Weighted clusters for the spin-1/2 Heisenberg model on the pendant-spin hexagonal close-packed lattice, J = (1, 1, 1)

Spins 1/2 sit on the infinite hexagonal close-packed lattice with one extra site hanging from every site. Its 3D cell has four sites (A1, A2, B1, B2), and A1(1,0,0) is A1 shifted by (1,0,0) cells. Each cell's 14 bonds form three symmetry classes:
class 1, J₁ = 1: A1–A1(1,0,0), A1–A1(0,1,0), A1–A1(1,1,0), A2–A2(1,0,0), A2–A2(0,1,0), A2–A2(1,1,0) (in a layer, making sheets)
class 2, J₂ = 1: A1–A2, A1–A2(−1,0,0), A1–A2(0,1,0), A1–A2(0,0,−1), A1–A2(−1,0,−1), A1–A2(0,1,−1) (between layers, making a connected net)
class 3, J₃ = 1: A1–B1, A2–B2 (to the pendant sites, making dimers)
H = Σ J Sᵢ·Sⱼ counts each bond once, with ħ = 1. Bound the ground-state energy per site, e.

Bounds are rounded outwards (lower ones down, upper ones up). Unless stated otherwise, gaps and percentages come from the printed numbers.

Let c₁, c₂, c₃ be the means of ⟨S·S⟩ over each class. Then e = 1.5 c₁ + 1.5 c₂ + 0.5 c₃. Adding angular momenta shows c₃ ≥ −3/4 on a bond, 6c₁ + c₃ ≥ −9/4 on a seven-arm star (A1, B1, A1(1,0,0), A1(−1,0,0), A1(0,1,0), A1(0,−1,0), A1(1,1,0), A1(−1,−1,0)) and 3c₁ + 6c₂ ≥ −7/4 on a triangular bipyramid (A1, A1(1,0,0), A1(0,−1,0), A2, A2(0,0,−1)). Multiplying by 0.375, 0.125 and 0.25 and summing gives e ≥ −1.0000.

Any state bounds e from above. These repeat a unit along the given cell vectors, perhaps with commuting or disjoint gates on top, so that interval arithmetic can evaluate them on the infinite lattice.
optimized unit | repeated by | e ≤
eight unentangled spins | (1,2,0) (1,0,0) (0,0,1) | −0.375 + 10⁻⁶
eight spins with 28 commuting gates exp(−iθSᶻSᶻ), one a bond, in local axes | (1,2,0) (1,0,0) (0,0,1) | −0.5035
one 16-site cluster | (2,2,0) (1,0,1) (1,0,−1) | −0.4761
one 16-site cluster joined by two 4-site gates | (2,0,0) (0,2,0) (0,0,1) | −0.4955

For Anderson's cluster bound, spread one cell's total couplings, 6 for c₁, 6 for c₂ and 2 for c₃, over the matching terms in a cluster, to make an operator W. Averaged over its symmetry copies, ⟨W⟩ = 4e in the ground state, so e ≥ λ/4 for its lowest eigenvalue λ. The weights can be tuned, and other terms added with weights that cancel over equivalent places, since neither changes that average. These are six of 45 clusters tried with tuned weights, each the best trade-off of bound and simplicity in its size range, except V, picked as a weaker contrast:
I, a class-1 triangle with three of its 26 neighbours: A1, A1(1,0,0), A1(0,−1,0), B1(1,0,0), A2, A2(0,0,−1)
II, a class-1 bond with six of its 20 neighbours: A1, A1(1,0,0), A1(0,−1,0), A1(1,1,0), A2, A2(0,0,−1), B1, B1(1,0,0)
III, a tetrahedron with seven of its 29 neighbours: A1, A2, A2(−1,0,0), A2(0,1,0), B1, A1(1,0,0), A1(−1,0,0), A1(0,1,0), A1(0,−1,0), A1(1,1,0), A1(−1,−1,0)
IV, A1 with twelve of its 13 neighbours: A1, A1(−1,−1,0), A1(−1,0,0), A2(−1,0,0), A2(−1,0,−1), A2(0,1,0), A2(0,1,−1), A1(0,1,0), A1(1,1,0), A1(0,−1,0), A2, A2(0,0,−1), B1
V, a class-1 triangle with eight of its 26 neighbours and two further sites: A1, A1(1,0,0), A1(0,−1,0), A2, A2(0,0,−1), B2, B2(0,0,−1), A1(1,1,0), A1(1,−1,0), A1(−1,−1,0), B1, B1(1,0,0), B1(0,−1,0)
VI, A1 with its 13 neighbours and two further sites: A1, B1, A2, A2(−1,0,0), A2(0,1,0), A2(0,0,−1), A2(−1,0,−1), A2(0,1,−1), A1(0,0,1), A1(0,0,−1), A1(1,0,0), A1(−1,0,0), A1(0,1,0), A1(0,−1,0), A1(1,1,0), A1(−1,−1,0)

The table has certified lower bounds on e, with the number of free weights in brackets. The gap is from a row's best bound to the best trial state's energy, relative to that energy's magnitude, 0.5035.
cluster | sites | bonds by class | equal weights | tuned weights | added pair terms | added four-site terms | gap | seconds
I | 6 | 3+6+1 | −0.8202 | −0.7608 (2) | none free | −0.7504 (5) | 49% | 0.1
II | 8 | 5+6+2 | −0.8429 | −0.7305 (3) | −0.7229 (5) | −0.7115 (16) | 41% | 0.3
III | 11 | 15+9+1 | −0.9220 | −0.6654 (4) | none free | −0.6590 (17) | 31% | 0.7
IV | 13 | 15+16+1 | −0.9081 | −0.6455 (18) | −0.6423 (40) | not run | 28% | 5
V | 13 | 9+6+5 | −0.9270 | −0.7103 (2) | −0.6976 (4) | −0.6930 (5) | 38% | 2
VI | 16 | 18+24+1 | −0.8737 | −0.6316 (5) | −0.6151 (7) | not run | 22% | 23
On VI, tuned weights close 65% of the gap from −0.8737 and added pair terms 4.5%. The 11 sites of III beat the 13 of V by 0.034.

Number the sites of VI from 1 to 16. Each row's terms share its weight evenly.
for | terms | equal weight | mean in a ground state of that W | tuned weight
c₁ | 1–11, 1–12, 1–13, 1–14, 1–15, 1–16 | 2 | −0.003 | 4.274
c₁ | 3–4, 3–5, 4–5, 6–7, 6–8, 7–8 | 2 | −0.204 | 0.848
c₁ | 11–14, 12–16, 13–15 | 1 | −0.140 | 0.664
c₁ | 11–15, 12–13, 14–16 | 1 | −0.569 | 0.214
c₂ | 1–3, 1–4, 1–5, 1–6, 1–7, 1–8 | 1.5 | −0.015 | 4.097
c₂ | 3–9, 4–9, 5–9, 6–10, 7–10, 8–10 | 1.5 | −0.235 | 0
c₂ | 3–11, 3–14, 4–12, 4–16, 5–13, 5–15, 6–11, 6–14, 7–12, 7–16, 8–13, 8–15 | 3 | −0.170 | 1.903
c₃ | 1–2 | 2 | −0.744 | 2
Equal weights let c₁ be −0.569 on 11–15 but −0.003 on the equivalent 1–11. Tuning gives these two terms the weights 0.071 and 0.71, and both means become −0.121 in a mixture of the tuned W's lowest states. For total Sᶻ = 2, 3, 4, 5, 6, W's lowest levels are −2.5264, −2.5264, −2.5264, −2.4404, −2.3237, and no other sector goes below the least of them. With these rounded weights, interval Cholesky factorization proves W ≥ −2.5265, so e ≥ −0.6317. The table's −0.6316 comes from a separate certificate, with the weights tuned to seven decimals.

That optimum still tells apart operators that the lattice makes equivalent. Added terms equalize the sets (a) and (b) in turn.
set | added terms | mean just before its turn | weight
(a) | S·S on 3–7, 3–8, 4–6, 4–8, 5–6, 5–7 | −0.017 | 0.63
(a) | S·S on 9–11, 9–12, 9–13, 9–14, 9–15, 9–16, 10–11, 10–12, 10–13, 10–14, 10–15, 10–16 | −0.119 | −0.63
(b) | S·S on 1–9, 1–10 | 0.097 | −0.5
(b) | S·S on 3–6, 4–7, 5–8 | 0.225 | 0.5
The eight earlier weights are now 4.44, 0.67, 0.59, 0.3, 4.26, 0.04, 1.7, 2. With this rounding, W ≥ −2.4614, so e ≥ −0.6154, a gain of 0.0163. With unrounded weights, the two steps bring 20% and 80% of the gain. The table's −0.6151 comes from a separate certificate, with the weights tuned to seven decimals.

The best lower bound is the table's entry for VI with added pair terms, whose certificate isn't printed. So −0.6151 ≤ e ≤ −0.5035, which is 0.1285 to 0.2401 below the unentangled state's −0.375.
uncertified mean | optimum of cluster VI | best trial state | difference × coefficient in e
c₁ | −0.1257 | −0.0950 | 0.0461
c₂ | −0.1061 | −0.0950 | 0.0167
c₃ | −0.5346 | −0.4373 | 0.0487
The last column adds up to 0.1115, which differs from cluster VI's gap of 0.1116 owing to rounding.

Retuning cluster IV, without added terms, at other values of J₃ gives these bounds, beside its uncertified means:
J₃ | e ≥ | c₁ | c₂ | c₃
0.25 | −0.4860 | −0.16 | −0.14 | −0.29
0.5 | −0.5293 | −0.16 | −0.13 | −0.40
0.75 | −0.5833 | −0.15 | −0.12 | −0.47
1.25 | −0.7139 | −0.13 | −0.11 | −0.57
1.5 | −0.7868 | −0.12 | −0.10 | −0.60
2 | −0.9417 | −0.11 | −0.09 | −0.64
Used as a trial state at another J₃, the original ground state has energy e + (0.5 c₃)(J₃ − 1), which can't be below that row's bound. Since e ≤ −0.5035, J₃ = 0.25 gives c₃ ≤ (−0.4860 + 0.5035)/(−0.375) ≤ −0.046.